11 + 2 unequal charges on the sphere S² with the Yukawa repulsion exp(−2r)/r

13 classical particles lie on the unit sphere in ℝ³: 11 of kind A with charge q = 1 and 2 of kind B with charge q = 6. A pair at chord distance r has the energy qq′ times exp(−2r)/r. Enclose the lowest total energy E₀.

Bounds are rounded outwards (lower ones down, upper ones up). Unless stated otherwise, gaps come from the printed bounds.

Write exp(−2r)/r as f(t), with t = x·y = 1 − r²/2. The zonal polynomials of S² are P₁ = t, P₂ = (3t² − 1)/2, P₃ = (5t³ − 3t)/2, P₄ = (35t⁴ − 30t² + 3)/8, … By the addition theorem, Σ_ij z_i z_j P_k(t_ij) ≥ 0 for any weights z.

First take z = q. Then any h = Σ c_k P_k ≤ f with c₁, c₂, … ≥ 0 gives E₀ ≥ [529c₀ − 83h(1)]/2, as Σq = 23 and Σq² = 83. That is the Delsarte–Yudin problem for M = 529/83 ≈ 6.373 equal particles. If their low multipoles vanished, a particle's partners would have Σ t^j = M⟨t^j⟩ − 1, with the uniform average ⟨t^j⟩, that is −1, 1.1245, −1, 0.2747, … The best h of degree m touches f at the nodes t of their Gauss or Radau rule, with weights w, and proves 41.5 Σ w f. The table uses the unrounded t and w.
m | t (w) | f(t) | lower bound
1 | −0.186 (5.37) | 0.02983 | 6.65
2 | −1 (1.12), 0.028 (4.25) | 0.009158, 0.04416 | 8.21
3 | −0.901 (1.37), 0.058 (4) | 0.01039, 0.04682 | 8.37

A single h touches f at the same t for all pairs, whatever their charges. Instead give pairs of the kinds a and b their own h_ab = c_ab + Σ G_k[a, b] P_k ≤ f. If the matrices G_k are positive semidefinite, each multipole term T_k = ½ Σ_ij q_i q_j G_k[a_i, a_j] P_k(t_ij) is nonnegative, and E is a constant plus Σ_pairs qq′(f − h_ab) + Σ T_k. A certificate of degree 4, checked in interval arithmetic, is
h_AA = 0.10888 + 0.2118 P₁ + 0.1818 P₂ + 0.1105 P₃ + 0.0407 P₄
h_AB = 0.07446 + 0.1153 P₁ + 0.0659 P₂ + 0.0185 P₃ − 0.0018 P₄
h_BB = 0.051 + 0.0628 P₁ + 0.0239 P₂ + 0.0031 P₃ + 0.0001 P₄
The G_k pass an exact positivity test, with determinants 7.0×10⁻⁶, 2.2×10⁻⁶, 3.0×10⁻⁷, 8.3×10⁻⁷. The constant is qq′c_ab for each pair, less ½q² Σ_k G_k[a, a] for each particle:
E₀ ≥ 55 × 0.10888 + 132 × 0.07446 + 36 × 0.051 − 5.5 × 0.5448 − 36 × 0.0899 = 11.42032.

Semidefinite programs give the best certificates. The middle columns are the dual optimum's nearest shell with at least 0.05 partners, as t (partners), and are uncertified.
degree | A around A | A around B | B around B | lower bound | seconds
1 | 0.031 (10) | −0.184 (11) | −0.432 (1) | 7.11 | 0.08
2 | 0.349 (7.74) | 0.03 (8.53) | −0.384 (1) | 9.50 | 0.07
4 | 0.593 (4.47) | 0.171 (7.1) | −0.358 (0.74) | 11.427 | 0.1
5 | 0.622 (3.6) | 0.234 (6.92) | −0.835 (1) | 11.709 | 0.1
6 | 0.628 (3.48) | 0.243 (6.74) | −0.876 (0.89) | 11.7443 | 0.2
10 | 0.63 (3.44) | 0.243 (6.74) | −0.898 (0.96) | 11.7491 | 0.3
18 | 0.631 (3.42) | 0.242 (6.74) | −0.887 (1) | 11.7509 | 0.6

The best of 800 numerical descents (point group C2) has its nearest pairs in these ranges (up to four in a row).
pairs | t (partners) | energy of all such pairs
A around A | 0.69 to 0.63 (2.55), 0.56 to 0.55 (0.55), 0.47 (0.36), 0.1 to 0.09 (0.55) | 4.8706
A around B | 0.32 to 0.18 (6), 0.08 (1), −0.32 (1), −0.46 (1) | 6.5763
B around B | −0.88 (1) | 0.3862
So 11.7509 ≤ E₀ ≤ 11.8331. Relative to the upper bound, the gap is 29% with a single h of degree 3, and with matrices 40% at degree 1, 20% at 2, 3.4% at 4, 1.0% at 5, 0.75% at 6, 0.71% at 10 and 0.69% at 18.

From unrounded values, the last gap comes from f − h on AA pairs (25%), T₄ (18%), f − h on AB pairs (16%), T₅ (15%) and other terms, each no larger (26% in all). In the degree-18 certificate, the top eigenvectors of G₁, G₂, …, times the charges, weight a B 3.13, 2.06, 0.84, −0.34, −1.33, −1.93 times as much as an A, against the charge ratio 6.